Handy–Bessis bounds for the well 0.25x⁶ + x⁵ + 0.5x³

A particle on the whole line has H = p² + V, with V = 0.25x⁶ + x⁵ + 0.5x³ and ħ = 2m = 1. Bound the lowest level, E₀.

Bounds, including derived ones, are rounded outwards (lower ones down, upper ones up). Widths come from the printed numbers.

The lowest state has no node, so μₜ = ∫xᵗψ dx are the moments of a positive measure. For a test function h, (H − E)h = R with
  R = −h″ + (0.25x⁶ + x⁵ + 0.5x³ − E)h.
At E = E₀, ∫Rψ dx = 0. Taking h = xᵗ gives
  0.25μₜ₊₆ + μₜ₊₅ + 0.5μₜ₊₃ − Eμₜ − t(t − 1)μₜ₋₂ = 0
With μ₀ = 1, in terms of E, μ₁, μ₂, μ₃, μ₄ and μ₅,
  μ₆ = 4E − 2μ₃ − 4μ₅
  μ₇ = −16E + 4Eμ₁ + 8μ₃ − 2μ₄ + 16μ₅
  μ₈ = 8 + 64E − 16Eμ₁ + 4Eμ₂ − 32μ₃ + 8μ₄ − 66μ₅
  μ₉ = −32 − 264E + 24μ₁ + 64Eμ₁ − 16Eμ₂ + 132μ₃ + 4Eμ₃ − 32μ₄ + 272μ₅

Their Hankel matrix must be positive. For instance,
  μ₄μ₆ − μ₅² = 4Eμ₄ − 2μ₃μ₄ − 4μ₄μ₅ − μ₅² ≥ 0
  μ₆μ₈ − μ₇² = 32E + 64E²μ₁ + 16E²μ₂ − 16μ₃ − 32Eμ₄ − 32μ₅ − 8Eμ₅ − 16E²μ₁² − 32Eμ₁μ₃ + 16Eμ₁μ₄ − 64Eμ₁μ₅ − 8Eμ₂μ₃ − 16Eμ₂μ₅ + 16μ₃μ₄ + 4μ₃μ₅ − 4μ₄² + 32μ₄μ₅ + 8μ₅² ≥ 0
Where that fails, some h has R > 0, which the integral above forbids at E₀. At E = −83,
  h = x⁴ + 13.5x³ + 67.5x² + 148.2x + 120.88
  h″ = 12x² + 81x + 135
  R = 0.25x¹⁰ + 4.375x⁹ + 30.375x⁸ + 105.05x⁷ + 185.17x⁶ + 154.63x⁵ + 157.1x⁴ + 1180.94x³ + 5590.5x² + 12219.6x + 9898.04
R is positive, with minimum 0.084 at x ≈ −3.42. As h > 0 too, the local energy E + R/h exceeds E, and E₀ > −83 (Barta).
At E = −70,
  h = x⁶ + 20.4x⁵ + 171x⁴ + 753.7x³ + 1842.7x² + 2371.3x + 1256.49
  h″ = 30x⁴ + 408x³ + 2052x² + 4522.2x + 3685.4
  R = 0.25x¹² + 6.1x¹¹ + 63.15x¹⁰ + 359.925x⁹ + 1224.575x⁸ + 2521.025x⁷ + 3132.2725x⁶ + 3605.84x⁵ + 13125.65x⁴ + 52979.245x³ + 126937x² + 161468.8x + 84268.9
R is positive, with minimum 0.015 at x ≈ −3.76. Here h changes sign at x ≈ −3.89 and −2.79. Kept only where h < 0, so that hR < 0, the test function is a trial state of energy below E, so E₀ < −70.
The table has the best bounds found as more moments are used, each with an exactly checked h. Diagonalization guides the search for E. The interval's width is relative to the first excitation energy, E₁ − E₀ ≈ 19.2.

moments up to | matrix size | E₀ | width | seconds
x⁶ | 4 | ≥ −87.9 | — | 0.02
x⁸ | 5 | ≥ −87.9 | — | 0.03
x¹⁰ | 6 | ≥ −81.8 | — | 0.03
x¹² | 7 | [−81.2, −71.5] | 0.51 | 0.04
x¹⁴ | 8 | [−79.4, −75.0] | 0.23 | 0.05
x¹⁶ | 9 | [−78.4, −76.3] | 0.11 | 0.05
x²⁰ | 11 | [−77.83, −77.43] | 0.021 | 0.05
x²⁴ | 13 | [−77.75, −77.663] | 0.0045 | 0.1
x²⁸ | 15 | [−77.701, −77.681] | 0.0010 | 0.1
x³² | 17 | [−77.6929, −77.6882] | 2.4×10⁻⁴ | 0.2
x⁴⁰ | 21 | [−77.69137, −77.69110] | 1.4×10⁻⁵ | 0.4

Any positive factor may multiply both the measure and the test function, which changes the recursion. With moments up to x²⁰, and factors scaled to the diagonalized state's size:

factor | E₀ | width
exp(−0.01x²) | [−77.83, −77.44] | 0.020
exp(−0.02x²) | [−77.84, −77.44] | 0.021
exp(−0.06x²) | [−77.89, −77.48] | 0.021
exp(−0.0004x⁴) | [−77.83, −77.44] | 0.020
exp(−0.001x⁴) | [−77.83, −77.46] | 0.019
exp(−0.002x⁴) | [−77.84, −77.50] | 0.018

With the factor exp(−0.002x⁴),
  R = −h″ + 0.016x³h′ + (0.249936x⁶ + x⁵ + 0.5x³ + 0.024x² − E)h
  0.249936μₜ₊₆ + μₜ₊₅ + 0.5μₜ₊₃ + 0.008(2t + 3)μₜ₊₂ − Eμₜ − t(t − 1)μₜ₋₂ = 0
At E = −82,
  h = x⁶ + 10x⁵ + 30x⁴ + 40x³ + 230x² + 939x + 1103
  h′ = 6x⁵ + 50x⁴ + 120x³ + 120x² + 460x + 939
  h″ = 30x⁴ + 200x³ + 360x² + 240x + 460
  R = 0.249936x¹² + 3.49936x¹¹ + 17.49808x¹⁰ + 40.49744x⁹ + 102.60528x⁸ + 480.729904x⁷ + 1319.319408x⁶ + 2040.88x⁵ + 2912.38x⁴ + 3669.06x³ + 18526.472x² + 76758x + 89986
R is positive, with minimum 3.4 at x ≈ −3.44. Also h > 0, so E₀ > −82.
At E = −75,
  h = x⁸ + 23x⁷ + 228x⁶ + 1273x⁵ + 4384x⁴ + 9557.3x³ + 12926x² + 9968.5x + 3381.26
  h′ = 8x⁷ + 161x⁶ + 1368x⁵ + 6365x⁴ + 17536x³ + 28671.9x² + 25852x + 9968.5
  h″ = 56x⁶ + 966x⁵ + 6840x⁴ + 25460x³ + 52608x² + 57343.8x + 25852
  R = 0.249936x¹⁴ + 6.748528x¹³ + 79.985408x¹² + 546.668528x¹¹ + 2380.371424x¹⁰ + 6889.8413328x⁹ + 13526.832736x⁸ + 19466.879016x⁷ + 33022.04059936x⁶ + 105041.3856x⁵ + 327668.106x⁴ + 693426.87x³ + 916923.15024x² + 690293.7x + 227742.5
R is positive, with minimum 0.094 at x ≈ −3.09. Here h changes sign at x ≈ −3.95 and −2.72, so E₀ < −75.

moments up to | E₀ with this factor | width | seconds
x⁶ | ≥ −87.7 | — | 0.01
x⁸ | [−87.5, 201.6] | 15 | 0.03
x¹⁰ | [−82.0, −1.7] | 4.2 | 0.03
x¹² | [−80.7, −70.3] | 0.54 | 0.05
x¹⁴ | [−79.5, −75.9] | 0.19 | 0.04
x¹⁶ | [−78.17, −76.3] | 0.097 | 0.04
x²⁰ | [−77.84, −77.50] | 0.018 | 0.07
x²⁴ | [−77.740, −77.670] | 0.0036 | 0.1
x²⁸ | [−77.697, −77.681] | 8.3×10⁻⁴ | 0.2
x³² | [−77.6931, −77.6894] | 1.9×10⁻⁴ | 0.2
x⁴⁰ | [−77.69134, −77.69113] | 1.1×10⁻⁵ | 0.5

Let E* be the lowest level for V = 0.25x⁶ + x⁵ + 0.25x³. With test functions exp(−0.002x⁴) h,
  R = −h″ + 0.016x³h′ + (0.249936x⁶ + x⁵ + 0.25x³ + 0.024x² − E)h
  0.249936μₜ₊₆ + μₜ₊₅ + 0.25μₜ₊₃ + 0.008(2t + 3)μₜ₊₂ − Eμₜ − t(t − 1)μₜ₋₂ = 0
  μ₆ = (62500E − 1500μ₂ − 15625μ₃ − 62500μ₅)/15621
  μ₇ = (−3906250000E + 976312500Eμ₁ + 93750000μ₂ + 937510000μ₃ − 244078125μ₄ + 3906250000μ₅)/244015641
At E = −74,
  h = x⁴ + 14x³ + 72x² + 161.1x + 132.8
  h′ = 4x³ + 42x² + 144x + 161.1
  h″ = 12x² + 84x + 144
  R = 0.249936x¹⁰ + 4.499104x⁹ + 31.995392x⁸ + 112.5146896x⁷ + 197.8795008x⁶ + 151.808x⁵ + 118.307x⁴ + 1075.644x³ + 5319.1872x² + 11837.4x + 9683.2
R is positive, with minimum 0.080 at x ≈ −3.37. Also h > 0, so E* > −74.
At E = −58,
  h = x⁶ + 20x⁵ + 164x⁴ + 705.2x³ + 1677x² + 2093x + 1072.93
  h′ = 6x⁵ + 100x⁴ + 656x³ + 2115.6x² + 3354x + 2093
  h″ = 30x⁴ + 400x³ + 1968x² + 4231.2x + 3354
  R = 0.249936x¹² + 5.99872x¹¹ + 60.989504x¹⁰ + 340.5048672x⁹ + 1129.462672x⁸ + 2243.196048x⁷ + 2609.89583248x⁶ + 2702.9544x⁵ + 10099.162x⁴ + 40853.5525x³ + 95323.75032x² + 117162.8x + 58875.94
R is positive, with minimum 0.052 at x ≈ −2.87. Here h changes sign at x ≈ −3.91 and −2.68, so E* < −58.
Moments up to x⁴⁰ put E* in [−68.25910, −68.25887], and E* − E₀ in [9.43203, 9.43247].